The mixture A₂B₂C₂ in a two-dimensional trap, with Coulomb forces

Two bosons A of mass 6, two bosons B of mass 1 and two bosons C of mass 1 move in ℝ², each with p²/2m + ½mx² (ħ = ω = 1). A pair at distance r has V = 2/r for AA, V = 3/r for AB, V = 1/r for AC, V = 4.5/r for BB, V = 1.5/r for BC and V = 0.5/r for CC. E is the ground-state energy.

Bounds, including those on the pairs' levels, are rounded outwards (lower ones down, upper ones up). The gap and its percentage come from the printed numbers.

The total mass is 12 + 2 + 2 = 16. Post's identity makes H − 1 a sum of pair terms ½wp² + ½kr² + V, with k = mm′/16 and w = (m + m′)²/(16mm′). Bazley's projection certifies their levels.
pair | number | k | w | √(wk) | first order | level ≥
AA | 1 | 9/4 | 1/4 | 0.7500 | 0.7500 + 6.1400 | 3.7606
AB | 4 | 3/8 | 49/96 | 0.4375 | 0.4375 + 4.9229 | 2.6248
AC | 4 | 3/8 | 49/96 | 0.4375 | 0.4375 + 1.6410 | 1.4497
BB | 1 | 1/16 | 1/4 | 0.1250 | 0.1250 + 5.6399 | 1.7303
BC | 4 | 1/16 | 1/4 | 0.1250 | 0.1250 + 1.8800 | 0.8873
CC | 1 | 1/16 | 1/4 | 0.1250 | 0.1250 + 0.6267 | 0.4809
So E ≥ 1 + 3.7606 + 4 × 2.6248 + 4 × 1.4497 + 1.7303 + 4 × 0.8873 + 0.4809 = 26.8190.

The internal kinetic energy of A₂, B₂ and C₂ can be reshared, since any normalized mix of pᵢ − P/N, pⱼ − P′/N′ and two species' relative momentum is conjugate to r, with P and P′ their total momenta. A share s from N bosons of total mass M gives like pairs w = 4s/M, and n unlike pairs √w = Σ√(s(N − 1)²/Mn) + √((M + M′)²/16MM′n). A gives 0.75 (was 3/4) to AA, 0.13 (was 1/8) to AB and 0.12 (was 1/8) to AC; B gives 0.74 (was 3/4) to AB, 0.13 (was 1/8) to BB and 0.13 (was 1/8) to BC; C gives 0.73 (was 3/4) to AC, 0.14 (was 1/8) to BC and 0.13 (was 1/8) to CC (1.3 s to optimize).
pair | w, rounded down | √(wk) | first order | level ≥
AA | 0.75 × 1/3 ≥ 0.25000 | 0.7500 | 0.7500 + 6.1400 | 3.7606
AB | [√(0.13 × 1/48) + √(0.74 × 1/8) + √(49/384)]² ≥ 0.50893 | 0.4369 | 0.4369 + 4.9265 | 2.6242
AC | [√(0.12 × 1/48) + √(0.73 × 1/8) + √(49/384)]² ≥ 0.50309 | 0.4343 | 0.4343 + 1.6469 | 1.4472
BB | 0.13 × 2 ≥ 0.26000 | 0.1275 | 0.1275 + 5.5849 | 1.7324
BC | [√(0.13 × 1/8) + √(0.14 × 1/8) + √(1/16)]² ≥ 0.25985 | 0.1274 | 0.1274 + 1.8619 | 0.8894
CC | 0.13 × 2 ≥ 0.26000 | 0.1275 | 0.1275 + 0.6205 | 0.4829
Now E ≥ 1 + 3.7606 + 4 × 2.6242 + 4 × 1.4472 + 1.7324 + 4 × 0.8894 + 0.4829 = 26.8191.

From above take exp(−½Σar²), with a = 0.39 for AA, 0.16 for AB, 0.18 for AC, −0.082 for BB, −0.022 for BC and 0.014 for CC. A pair has ⟨r²⟩ = R and ⟨1/r⟩ = √(π/R), where R is its resistance in a network of conductances a. Modes within A have stiffness 2 × 0.39 + 2 × 0.16 + 2 × 0.18 = 1.46, within B have stiffness 2 × 0.16 − 2 × 0.082 − 2 × 0.022 = 0.112 and within C have stiffness 2 × 0.18 − 2 × 0.022 + 2 × 0.014 = 0.344. Energies are rounded up.
pair | R | (1/2)a(1/m + 1/m′) | (1/2)kR | ⟨V⟩ | all such pairs
AA | 2/1.46 ≈ 1.36986 | 0.0650 | 1.5411 | 3.0288 | 4.6349
AB | (1/2)/1.46 + (1/2)/0.112 + 1/0.53975 ≈ 6.6595 | 0.0934 | 1.2487 | 2.0606 | 13.6108
AC | (1/2)/1.46 + (1/2)/0.344 + 1/0.6180 ≈ 3.414 | 0.1050 | 0.6402 | 0.9593 | 6.8180
BB | 2/0.112 ≈ 17.857 | −0.0820 | 0.5581 | 1.8875 | 2.3636
BC | (1/2)/0.112 + (1/2)/0.344 + 1/0.2508 ≈ 9.905 | −0.0220 | 0.3096 | 0.8448 | 4.5296
CC | 2/0.344 ≈ 5.814 | 0.0140 | 0.1817 | 0.3676 | 0.5633
With the centre of mass, E ≤ 33.5202.

So 26.8191 ≤ E ≤ 33.5202. The gap 6.7011 is 32% of the trial state's Σ|⟨V⟩| = 20.7, and resharing gained little. Gaussians of the unrounded widths overshoot the reshared levels by totals of 0.9005 for AA, 2.8932 for AB, 0.9039 for AC, 0.7205 for BB, 1.1125 for BC and 0.0888 for CC, leaving 0.0817 for the trial state's extra kinetic energy and rounding.

Scaling every V gives:
V for AB | A's share to AB | Post | reshared | upper
0.6/r | 0.13 | 12.458 | 12.458 | 13.579
12/r | 0.13 | 59.643 | 59.644 | 81.280